Lower bounds from spin-reflection positivity for an 11-site piece of the triangular lattice in the attractive Hubbard model

The sites, with one orbital each, lie on a triangular grid:

 1   2   3   4
   5       6
 7   8   9
      10  11

The 16 nearest-neighbour bonds are 1–2–3–4, 7–8–9–10–11, 1–5, 2–5, 3–6, 4–6, 5–7, 5–8, 6–9, 8–10 and 9–11. The Hamiltonian is H = −t Σ hᵢⱼ + U Σ nᵢ↑nᵢ↓, where hᵢⱼ = Σσ (c†ᵢσ cⱼσ + h.c.) hops along a bond. Here t = 1 and U = −4, so energies are in units of t.

E(N) is the lowest energy of this finite lattice model with N electrons. We certify E(10) and its even neighbours.

Bounds are rounded outwards (lower ones down, upper ones up), unless marked ≈. Differences and percentages come from the printed numbers, and errors marked < are rounded up.

Every multiplet of 10 electrons has a state with five of each spin. Its amplitudes form a 462×462 matrix W, indexed by the up and down occupations a and b. H acts as L(W) = TW + WT + D∘W, where T is the one-body operator for five spinless fermions, ∘ multiplies entries and D(a, b) = −4a·b. So D is minus a Gram matrix.

Replacing a Hermitian W by |W| can't raise that term and changes no other, so some lowest state has W₀ ⪰ 0 (Lieb). If W ≻ 0 and L(W) ⪰ eW, then E(10) tr(W₀W) = tr(W₀L(W)) ≥ e tr(W₀W). This matrix form of Barta's bound needs only 462×462 factorizations for 213,444 amplitudes. The one-electron levels are −3.123, −2.214, −2.086, −0.800, 0.321, 0.539, 0.684, 1.329, 1.548, 1.675 and 2.127. W = 1 has L(W) = 2T − 20, so the lowest five give e ≈ 2×(−7.902) − 20 = −35.804. The best determinant found gives −26.39701 and a converged Lanczos vector −28.16048. Errors below are measured from the latter, as shares of the correlation energy between the two, 1.76347.

The matrix exp(−βT) is a number-projected BCS state, and multiplying its entries by exp(−gD), a Gutzwiller factor, keeps it positive. With tr W² = 1 and δ = 10⁻⁷ added to the diagonal, the largest e and the Rayleigh quotient bracket E(10) (a dash is below −100):

β | g = 0 | g = 0.05 | g = 0.1 | g = 0.2 | g = 0.3
0.3 | [−30.0, −26.6] | [−30.6, −26.0] | [−31.3, −25.4] | [−32.4, −24.0] | [−33.3, −22.8]
0.5 | [−50, −27.49] | [−29.03, −27.47] | [−29.7, −27.1] | [−31.0, −25.7] | [−32.2, −24.3]
0.7 | [–, −27.31] | [−40, −27.78] | [−28.79, −27.79] | [−30.2, −26.8] | [−31.4, −25.3]
1.5 | [–, −26.1] | [−70, −27.24] | [−39, −27.87] | [−30.8, −27.84] | [−30.5, −26.6]
3 | [–, −25.5] | [−83, −26.7] | [−54, −27.53] | [−47, −27.79] | [−44, −26.7]
10 | [–, −25.1] | [–, −26.4] | [–, −27.19] | [–, −27.55] | [–, −26.6]

The best lower bound here, at β = 0.7 and g = 0.1, errs by 36%, and the best upper bound, at β = 1.5 and g = 0.1, by 16%. The latter state's own lower bound is worse than that of W = 1. Lanczos vectors grown from W = 1 needn't be positive, so δ is tuned for their lower bounds.

steps | least eigenvalue of W | δ | E(10) ≥ | error | E(10) ≤ | error
4 | −0.02 | 0.03 | −30.04 | 107% | −27.165 | 56%
8 | −0.005 | 0.03 | −29.79 | 92% | −28.076 | 4.8%
12 | −6×10⁻⁴ | 0.01 | −30.20 | 116% | −28.149 | 0.65%
16 | −2×10⁻⁴ | 0.003 | −29.36 | 68% | −28.1587 | 0.10%
24 | 5×10⁻⁵ | 3×10⁻⁴ | −28.28 | 6.8% | −28.16045 | 0.0017%
32 | 3×10⁻⁵ | 3×10⁻⁵ | −28.176 | 0.88% | −28.16048 | <0.0006%
48 | 3×10⁻⁵ | 3×10⁻⁶ | −28.1627 | 0.13% | −28.16048 | <0.0006%

After 118 Lanczos steps, W's eigenvalues begin 0.575, 0.416, 0.316, 0.210 and 0.195. With δ = 10⁻⁷ it proves −28.16051 ≤ E(10) ≤ −28.16048, in 1.2 s. Other sectors go the same way.

N | size of W | free electrons | E(N) ≥ | E(N) ≤ | E(N) − E(N − 2)
4 | 55 | −10.674 | −13.7789 | −13.7788 | –
6 | 165 | −14.846 | −19.9514 | −19.9513 | [−6.1726, −6.1724]
8 | 330 | −16.446 | −24.6383 | −24.6382 | [−4.6870, −4.6868]
10 | 462 | −15.804 | −28.1606 | −28.1604 | [−3.5224, −3.5221]
12 | 462 | −14.726 | −31.5028 | −31.5027 | [−3.3424, −3.3421]
14 | 330 | −13.358 | −34.6614 | −34.6613 | [−3.1587, −3.1585]

So at N = 10 the next pair costs 0.1797 to 0.1803 more than the last, against 0.436 for free electrons.